Stark shift of bromoacetyl fluoride at 8 kV/cm

Treat bromoacetyl fluoride (SMILES O=C(F)CBr), with the dihedral Br–C–C–O near 120°, as a rigid rotor with principal axes a, b and c, ignoring nuclear spin and any torsion or inversion (whose tunnelling can average away a component of a real dipole). Its calculated dipole (B3LYP/def2-SVPD) is 1.21 D along the a axis, 0.68 D along the b axis and 1.92 D along the c axis. With no angular momentum about the field, a state is a function of the field's direction n = (x, y, z) in the frame (a, b, c). In GHz, with its rounded rotational constants, a coupling of 0.5034 per D·kV/cm and L = −i n×∇ on the unit sphere,

H = 8.29 L_x² + 1.56 L_y² + 1.43 L_z² − 4.87x − 2.74y − 7.73z.

Bound its lowest eigenvalue E, and how well 8 kV/cm orients the dipole. All claims are about this model, not about experiment.

Bounds, including derived ones and any figure marked "at least", are rounded outwards (lower ones down, upper ones up), and the field term's minimum is rounded down. Gaps and percentages come from the printed bounds.

The field term alone gives E ≥ −9.53821. To use the kinetic energy, take Barta's bound E ≥ min Hψ/ψ with ψ = exp(k·n). The linear part of this local energy is (2.99k_x − 4.87)x + (9.72k_y − 2.74)y + (9.85k_z − 7.73)z, and the rest is −8.29(n×k)_x² − 1.56(n×k)_y² − 1.43(n×k)_z². Cancelling the linear part, with k ≈ (1.63, 0.282, 0.785), proves E ≥ −9.61, worse than before. The better choice k = (0.7, 0.182, 0.51) has

Hψ/ψ ≈ −2.777x − 0.971y − 2.707z − 0.453x² + 0.364xy + 1.114xz − 2.857y² + 1.539yz − 1.039z².

Add 3.15(x² + y² + z² − 1), which is zero, and complete the squares:

2.697(x + 0.06755y + 0.2065z − 0.5149)² + 0.2808(y + 2.607z − 1.395)² + 0.0883(z − 0.5157)² − 4.435.

Done in exact fractions, this gives E ≥ −4.44.

From above, k = (0.97, 0.23, 0.65) has |⟨n⟩| = coth 2|k| − 1/(2|k|) = 0.597135, with |k| = 1.19008, and energy (0.597135/1.19008)(1.495·0.97² + 4.86·0.23² + 4.925·0.65² − 4.87·0.97 − 2.74·0.23 − 7.73·0.65). Hence E ≤ −3.328.

For a convergent ladder, keep the spherical harmonics up to J, and within the rest replace the field term by its minimum, about −9.53821. That lowers H and leaves only shell J + 1 coupled; higher shells lie above 1.43(J + 2)(J + 3) − 9.53821. At J = 0 the coupled levels solve E = −4.87²/[3(−6.548 − E)] − 2.74²/[3(0.182 − E)] − 7.73²/[3(0.312 − E)], and the bound is the least of all these.

J | lower | Ritz (upper) | gap/|E| | time
0 | −8.1 | 0 | 240% | 5 ms
1 | −3.77 | −3.04 | 22% | 9 ms
2 | −3.379 | −3.361 | 0.53% | 9 ms
3 | −3.37324 | −3.37300 | 0.0071% | 7 ms
4 | −3.3731790 | −3.3731771 | 5.6×10⁻⁵% | 10 ms
5 | −3.3731787 | −3.3731786 | 3.0×10⁻⁶% | 9 ms

So the exponentials miss E by 32% from below and 1.3% from above, and the ladder passes them at J = 1 and J = 2. Second-order perturbation theory, −(4.87²/2.99 + 2.74²/9.72 + 7.73²/9.85)/3 = −4.92, is too low by at least 1.5. Harmonic libration about the field, with quanta 5.430 and 11.14, gives half their sum less 9.53821, or −1.253, too high by at least 2.1. Taken alone, the dipole along a gives [−1.8605, −1.8604], the dipole along b gives [−0.25339, −0.25338] and the dipole along c gives [−1.8156, −1.8155]; their sum is too low by at least 0.55.

E is concave in the field, and its slope against the relative field is −√(4.87² + 2.74² + 7.73²)⟨cos⟩, for the angle between dipole and field. At 7.92 and 8.08 kV/cm it is at least −3.32043 and −3.42614, against at most −3.37317 midway. So (−3.32043 + 3.37317)/0.01 ≤ √(4.87² + 2.74² + 7.73²)⟨cos⟩ ≤ (−3.37317 + 3.42614)/0.01, and for bromoacetyl fluoride ⟨cos⟩ lies in [0.5529, 0.5554]. The last Ritz state has ⟨n⟩ = (0.485, 0.12, 0.335), uncertified, for a dipole along (0.511, 0.287, 0.81). The next eigenvalue of this H, 2.99 above E without a field, lies in [2.084459, 2.084460] by the last row's matrices, which is 5.45763 to 5.45764 above it.

Gaps and ratios use the printed bounds unless stated. Intermediate decimals and uncertified values are each rounded from full precision. The comparisons with E use the table's best bounds, which are tighter than the worked exponentials'.